Relaxation rate of a birth–death process with stimulated and spontaneous emission

A count n = 0, 1, 2, … rises by one at rate b(n) = 0.25n(n − 1) + 4(n + 1) (pairwise autocatalysis + stimulated and spontaneous emission) and falls by one at rate d(n) = n(n + 1) (recombination with an excess partner). Bound the generator's gap Δ, with no cut-off on n.

Bounds are rounded outwards (lower ones down, upper ones up), and the constant B in Hardy's inequality is rounded up. Percentages come from the printed bounds.

For any observable f, the differences f(n+1) − f(n) decay under a tridiagonal matrix whose row n is −d(n), a(n) = b(n) + d(n+1), −b(n+1). Constants drop out, so its lowest level is Δ. A positive trial vector with successive ratios v(n) gives Chen's Barta-type bound Δ ≥ inf κ(n), κ = a(n) − d(n)/v(n−1) − b(n+1)v(n).
With v = 1, κ = 1.5n − 2, and runs −2, −0.5, 1, 2.5, 4, 5.5, …. Its least value is at n = 0, and gives no bound.

From π(n+1)/π(n) = b(n)/d(n+1), the equilibrium π runs 0.0630, 0.1261, 0.1681, 0.1751, 0.1532, 0.1175, 0.0811, 0.0514, 0.0303, 0.0169, 0.0089, 0.0045, 0.0022, …, with median 3. Hardy's inequality gives Δ ≥ 1/(4B), where B is the largest product of a tail's probability and the resistance Σ1/(πb) between it and the median. From the unrounded π, the largest on each side are 0.0630 × 5.43 for n ≤ 0 and 0.315 × 0.610 for n ≥ 5. So Δ ≥ 1/(4 × 0.343) ≥ 0.728.

To force κ ≥ x, take p(n) = b(n+1)v(n) from the pivots p(n) = a(n) − x − b(n)d(n)/p(n−1):
n | b | d | a | p at x = 2.56, rounded down | at 2.58, up
0 | 4 | 0 | 6 | 3.44 | 3.42
1 | 8 | 2 | 14 | 6.788 | 6.742
2 | 12.5 | 6 | 24.5 | 10.89 | 10.8
3 | 17.5 | 12 | 37.5 | 15.65 | 15.48
4 | 23 | 20 | 53 | 21.04 | 20.71
5 | 29 | 30 | 71 | 27.09 | 26.42
6 | 35.5 | 42 | 91.5 | 33.9 | 32.49
7 | 42.5 | 56 | 114.5 | 41.73 | 38.67
8 | 50 | 72 | 140 | 51.17 | 44.33
9 | 58 | 90 | 168 | 63.42 | 47.67
10 | 66.5 | 110 | 198.5 | 80.59 | 42.47
11 | 75.5 | 132 | 231.5 | – | −5.739
As p(10) ≥ b(11), continue with v = 1. Then κ(11 + j) − 2.56 ≥ 1.5j + 11.94 ≥ 0, so Δ ≥ 2.56. The pivot −5.739 shows that a finite block has a level at or below 2.58, so Δ ≤ 2.58.

The same two tests, with x optimized:
pivots kept | tail v | Δ ≥ | Δ ≤ | width over the best upper bound | seconds
3 | 1 | 0.203 | 3.64 | 134% | 0.03
5 | 1 | 1.74 | 3.00 | 49% | 0.02
8 | 1 | 2.490 | 2.664 | 6.8% | 0.03
11 | 1 | 2.5651 | 2.585 | 0.77% | 0.03
14 | 1 | 2.57090 | 2.5728 | 0.074% | 0.04
16 | 1 | 2.57126 | 2.57159 | 0.013% | 0.04
19 | 1 | 2.57132 | 2.57135 | 0.0012% | 0.03

So 2.57132 ≤ Δ ≤ 2.57135, a width of 0.0012% of the upper bound. Hardy reaches 28% of that bound. The test function n has ⟨b⟩/Var n ≈ 22.2/5.51, about 1.57 times that bound (uncertified).